Barta and Temple with polynomials for a Coulomb-plus-quadratic potential in a box

(a) A particle in the interval 0 < x < 1, with ψ = 0 on the boundary, has H = −d²/dx² + V with V = 1/x + 20x² (ħ²/2m = 1). E₀ is its lowest energy. Enclose E₀.
(b) As in (a), with V = 2/x + 20x².
(c) As in (a), with V = 3/x + 20x².

Bounds are rounded outwards (lower ones down, upper ones up), the second level without V is rounded down, and energy variances are rounded up. Gaps and percentages come from the rounded numbers as printed.

(a) Writing ψ = xf(x) makes f a radial function in 3 dimensions, with ∇²f = f″ + 2f′/x and weight x².

If f > 0 inside, Barta's inequality gives E₀ ≥ inf U, where U = Hf/f.

For f = (1 − x)(1 − x/2) = 1 − 3x/2 + x²/2, Hf = 4/x − 9/2 + x/2 + 20x² − 30x³ + 10x⁴, and
  x(2 − x)(U − 74/5) = 8 − 153x/5 + 74x²/5 + 40x³ − 20x⁴ = (x − 1/2)²[20x(1 − x) + 52/5] + (147/5)(x − 3/7)² ≥ 0
so E₀ ≥ 74/5 = 14.8.

Without V the second level of this sector is 4π² > 39. As
  x(V − 5) = 1 − 5x + 20x³ = (x − 3/10)²(11 + 20x) + (x − 1/10)² ≥ 0
H's second level is E₁ ≥ 39 + 5 = 44 = ρ. If E₁ ≥ ρ, then (H − E₀)(H − ρ) ≥ 0, so a state of mean energy η < ρ and variance σ² gives Temple's bounds η − σ²/(ρ − η) ≤ E₀ ≤ η.

For f = 1 − 2x² + x³, (H − 18)f = 1/x − 6 − 14x + 57x² − 18x³ − 40x⁴ + 20x⁵. Averaging over the normalized measure, ⟨xⁿ⟩ = 3/(n + 3). Then
  ‖f‖² = ⟨1 − 4x² + 2x³ + 4x⁴ − 4x⁵ + x⁶⟩ = 1 − 12/5 + 1 + 12/7 − 3/2 + 1/3 = 31/210
  (f, (H − 18)f) = ⟨1/x − 6 − 16x + 70x² + 4x³ − 168x⁴ + 113x⁵ + 62x⁶ − 80x⁷ + 20x⁸⟩ = 3/2 − 6 − 12 + 42 + 2 − 72 + 339/8 + 62/3 − 24 + 60/11 = −1/264
  ‖(H − 18)f‖² = ⟨1/x² − 12/x + 8 + 282x − 524x² − 1460x³ + 4273x⁴ − 1172x⁵ − 4796x⁶ + 3720x⁷ + 880x⁸ − 1600x⁹ + 400x¹⁰⟩ = 3 − 18 + 8 + 423/2 − 1572/5 − 730 + 12819/7 − 879/2 − 4796/3 + 1116 + 240 − 400 + 1200/13 = 2084/1365
so η = 18 + (−1/264)/(31/210) = 24517/1364 and σ² = (2084/1365)/(31/210) − (35/1364)² < 10.4. Thus E₀ ≥ 24517/1364 − 10.4/(44 − 24517/1364) > 17.57.

So 17.57 ≤ E₀ ≤ 17.98, a gap of 4.1% of the kinetic energy (10.1). Numerically (uncertified) E₀ ≈ 17.747. On the same scale the lower bounds 14.80 and 17.57 miss it by 29% and 1.8%, and the upper by 2.3%.

(b) For f = (1 − x)(1 − x/2) = 1 − 3x/2 + x²/2, Hf = 5/x − 6 + x + 20x² − 30x³ + 10x⁴, and
  x(2 − x)(U − 135/8) = 10 − 143x/4 + 135x²/8 + 40x³ − 20x⁴ = (x − 1/2)²[20x(1 − x) + 77/2] + (27/8)(x − 1/3)² ≥ 0
so E₀ ≥ 135/8 = 16.875.

As
  x(V − 8) = 2 − 8x + 20x³ = (x − 1/3)²(22/3 + 20x) + 6(x − 4/9)² ≥ 0
H's second level is E₁ ≥ 39 + 8 = 47 = ρ.

For f = 1 + x/2 − 3x² + 3x³/2, (H − 20)f = 1/x − 1 − 34x + 83x² − 20x³ − 60x⁴ + 30x⁵. Averaging over the normalized measure, ⟨xⁿ⟩ = 3/(n + 3). Then
  ‖f‖² = ⟨1 + x − 23x²/4 + 21x⁴/2 − 9x⁵ + 9x⁶/4⟩ = 1 + 3/4 − 69/20 + 9/2 − 27/8 + 3/4 = 7/40
  (f, (H − 20)f) = ⟨1/x − 1/2 − 75x/2 + 141x²/2 + 122x³ − 370x⁴ + 369x⁵/2 + 165x⁶ − 180x⁷ + 45x⁸⟩ = 3/2 − 1/2 − 225/8 + 423/10 + 61 − 1110/7 + 1107/16 + 55 − 54 + 135/11 = 393/6160
  ‖(H − 20)f‖² = ⟨1/x² − 2/x − 67 + 234x + 950x² − 5724x³ + 8429x⁴ + 700x⁵ − 11600x⁶ + 7380x⁷ + 2400x⁸ − 3600x⁹ + 900x¹⁰⟩ = 3 − 3 − 67 + 351/2 + 570 − 2862 + 25287/7 + 525/2 − 11600/3 + 2214 + 7200/11 − 900 + 2700/13 = 3002/3003
so η = 20 + (393/6160)/(7/40) = 21953/1078 and σ² = (3002/3003)/(7/40) − (393/1078)² < 5.58. Thus E₀ ≥ 21953/1078 − 5.58/(47 − 21953/1078) > 20.155.

So 20.155 ≤ E₀ ≤ 20.365, a gap of 2.1% of the kinetic energy (9.98). Numerically (uncertified) E₀ ≈ 20.2826. On the same scale the lower bounds 16.875 and 20.155 miss it by 34% and 1.3%, and the upper by 0.83%.

(c) For f = (1 − x)(1 − x/2) = 1 − 3x/2 + x²/2, Hf = 6/x − 15/2 + 3x/2 + 20x² − 30x³ + 10x⁴, and
  x(2 − x)(U − 151/8) = 12 − 163x/4 + 151x²/8 + 40x³ − 20x⁴ = (x − 1/2)²[20x(1 − x) + 69/2] + (75/8)(x − 3/5)² ≥ 0
so E₀ ≥ 151/8 = 18.875.

For f = (1 − x)(1 + x − x²) = 1 − 2x² + x³, Hf = 3/x + 12 − 18x + 23x² − 40x⁴ + 20x⁵, and
  x(1 + x − x²)(U − 101/5) = 3 − 26x/5 − 116x²/5 + 201x³/5 + 20x⁴ − 20x⁵ = x(x − 2/5)²[(1 − x)(16 + 20x) + 153/5] + (336/25)(x − 113/240)² + 617/30000 ≥ 0
so E₀ ≥ 101/5 = 20.2.

As
  x(V − 32/3) = 3 − 32x/3 + 20x³ = (x − 5/12)²(119/12 + 20x) + (27/4)(x − 47/108)² ≥ 0
H's second level is E₁ ≥ 39 + 32/3 > 49 = ρ.

For f = 1 + x − 4x² + 2x³, (H − 23)f = 1/x + 4 − 59x + 118x² − 26x³ − 80x⁴ + 40x⁵. Averaging over the normalized measure, ⟨xⁿ⟩ = 3/(n + 3). Then
  ‖f‖² = ⟨1 + 2x − 7x² − 4x³ + 20x⁴ − 16x⁵ + 4x⁶⟩ = 1 + 3/2 − 21/5 − 2 + 60/7 − 6 + 4/3 = 43/210
  (f, (H − 23)f) = ⟨1/x + 5 − 59x + 45x² + 336x³ − 696x⁴ + 300x⁵ + 308x⁶ − 320x⁷ + 80x⁸⟩ = 3/2 + 5 − 177/4 + 27 + 168 − 2088/7 + 225/2 + 308/3 − 96 + 240/11 = −47/924
  ‖(H − 23)f‖² = ⟨1/x² + 8/x − 102 − 236x + 4373x² − 14292x³ + 16432x⁴ + 3624x⁵ − 22924x⁶ + 13600x⁷ + 4320x⁸ − 6400x⁹ + 1600x¹⁰⟩ = 3 + 12 − 102 − 177 + 13119/5 − 7146 + 49296/7 + 1359 − 22924/3 + 4080 + 12960/11 − 1600 + 4800/13 = 17492/15015
so η = 23 + (−47/924)/(43/210) = 21523/946 and σ² = (17492/15015)/(43/210) − (235/946)² < 5.63. Thus E₀ ≥ 21523/946 − 5.63/(49 − 21523/946) > 22.537.

So 22.537 ≤ E₀ ≤ 22.752, a gap of 2.2% of the kinetic energy (9.97). Numerically (uncertified) E₀ ≈ 22.7216. On the same scale the lower bounds 18.875, 20.200 and 22.537 miss it by 39%, 25% and 1.9%, and the upper by 0.30%.